The transverse-field Ising model on a 12-site fragment of the simple cubic lattice, at Γ = 0.5

With Pauli matrices on 12 sites, H = C − Γ Σ Xᵢ and C = Σ J ZᵢZⱼ over 14 bonds:
J = −1 on 1–2, 1–3, 2–5, 3–5, 4–5, 4–8, 5–6, 5–9, 7–8, 8–9, 8–10, 8–11, 10–12, 11–12
Bound the lowest energy E₀.

Bounds are rounded outwards (lower ones down, upper ones up), and the values g(b) are rounded down before they are summed. Errors come from the printed bounds.

C is least, −14, in 2 configurations, such as all up. So −14 − 12×0.5 = −20 ≤ E₀ ≤ −14. Give each site half of its bonds' energy, of size at most ½Σ|J|. Xᵢ anticommutes with that, so E₀ ≥ −2×√(0.5² + 0.5²) − 8×√(0.5² + 1²) − 2×√(0.5² + 2.5²) ≥ −15.458.

No off-diagonal element is positive, so E₀ ≥ min Hψ/ψ over configurations, for any ψ > 0 (Barta). Take ψ = r^(C/2) with r = 0.582. If flipping site i raises C by 2bᵢ, then Hψ/ψ = Σ g(bᵢ) with g(b) = −b/2 − 0.5×0.582ᵇ, which is at least −2.534 at b = 5, −1.599 at 3, −1.17 at 2, −0.791 at 1, −0.5 at 0, −0.36 at −1, −0.477 at −2, −1.037 at −3, −4.988 at −5. The worst configuration at each value of C:
C | configurations | down spins of the worst | Hψ/ψ
−14 | 2 | {} | 2g(5) + 8g(2) + 2g(1) ≥ −16.01
−12 | 4 | {6} | g(5) + g(3) + 8g(2) + g(1) + g(−1) ≥ −14.644
−10 | 38 | {1} | 2g(5) + 5g(2) + 2g(1) + 2g(0) + g(−2) ≥ −13.977
−8 | 72 | {1,6} | g(5) + g(3) + 5g(2) + g(1) + 2g(0) + g(−1) + g(−2) ≥ −12.611
−6 | 258 | {2,3} | g(5) + 5g(2) + 3g(1) + 3g(−2) ≥ −12.188
−4 | 444 | {5} | g(5) + 4g(2) + g(1) + 4g(0) + g(−1) + g(−5) ≥ −15.353
−2 | 726 | {5,7} | g(3) + 4g(2) + 4g(0) + 2g(−1) + g(−5) ≥ −13.987
0 | 1008 | {1,5} | g(5) + 3g(2) + g(1) + 2g(0) + g(−1) + 3g(−2) + g(−5) ≥ −14.614
2 | 726 | {1,5,7} | g(3) + 3g(2) + 2g(0) + 2g(−1) + 3g(−2) + g(−5) ≥ −13.248
4 | 444 | {2,3,4,6,9} | 3g(2) + 2g(1) + g(−1) + 5g(−2) + g(−5) ≥ −12.825
6 | 258 | {5,8} | 2g(2) + 4g(0) + 2g(−1) + 2g(−2) + 2g(−5) ≥ −15.99
8 | 72 | {1,5,6,8} | g(2) + g(1) + 2g(0) + g(−1) + 5g(−2) + g(−3) + g(−5) ≥ −11.731
10 | 38 | {1,5,8} | g(2) + 2g(0) + 2g(−1) + 5g(−2) + 2g(−5) ≥ −15.251
12 | 4 | {2,3,4,6,9,10,11} | g(1) + g(−1) + 8g(−2) + g(−3) + g(−5) ≥ −10.992
14 | 2 | {2,3,4,6,7,9,10,11} | 2g(−1) + 8g(−2) + 2g(−5) ≥ −14.512
So Barta's bound is E₀ ≥ −16.01.

The eigenvector certifies −14.78941 ≤ E₀ ≤ −14.78940. It has mean X ≈ 0.26, and weight ≈ 0.78 on the 2 minima of C. Optimized Barta and Rayleigh bounds, with sizes counted after symmetry, and errors from that upper end relative to the 0.7894 that it gains below −14:
  log ψ ∝ C (1 parameter): −16.003 (154%) and −14.524 (34%)
  a weight per bond (4 parameters): −15.659 (110%) and −14.586 (26%)
  + ZᵢZⱼ at distance 2 (11 parameters): −14.872 (10%) and −14.735 (6.9%)
  + all ZᵢZⱼ (22 parameters): −14.838 (6.2%) and −14.767 (2.8%)
  + any function of each bᵢ (25 parameters, 0.1 s): −14.807 (2.2%) and −14.7819 (0.95%)
Minimizing ⟨H⟩ subject only to ⟨O†O⟩ ≥ 0 needs no enumeration. It gives −14.899 (14%; 71 moments) with O spanned by 1 and single Paulis, −14.899 (14%; 115 moments) with bond ZZ too and −14.7915 (0.27%; 492 moments, 0.4 s) with all bond strings.

The two simple lower bounds at other fields, each retuned:
Γ | anticommutation ≥ | r | Barta ≥ | E₀ ≤
0.25 | −14.39 | 0.5 | −14.77 | −14.19
1 | −18.94 | 0.685 | −19.43 | −17.08
3 | −39.20 | 0.853 | −39.31 | −37.22
10 | −121.04 | 0.9515 | −121.06 | −120.35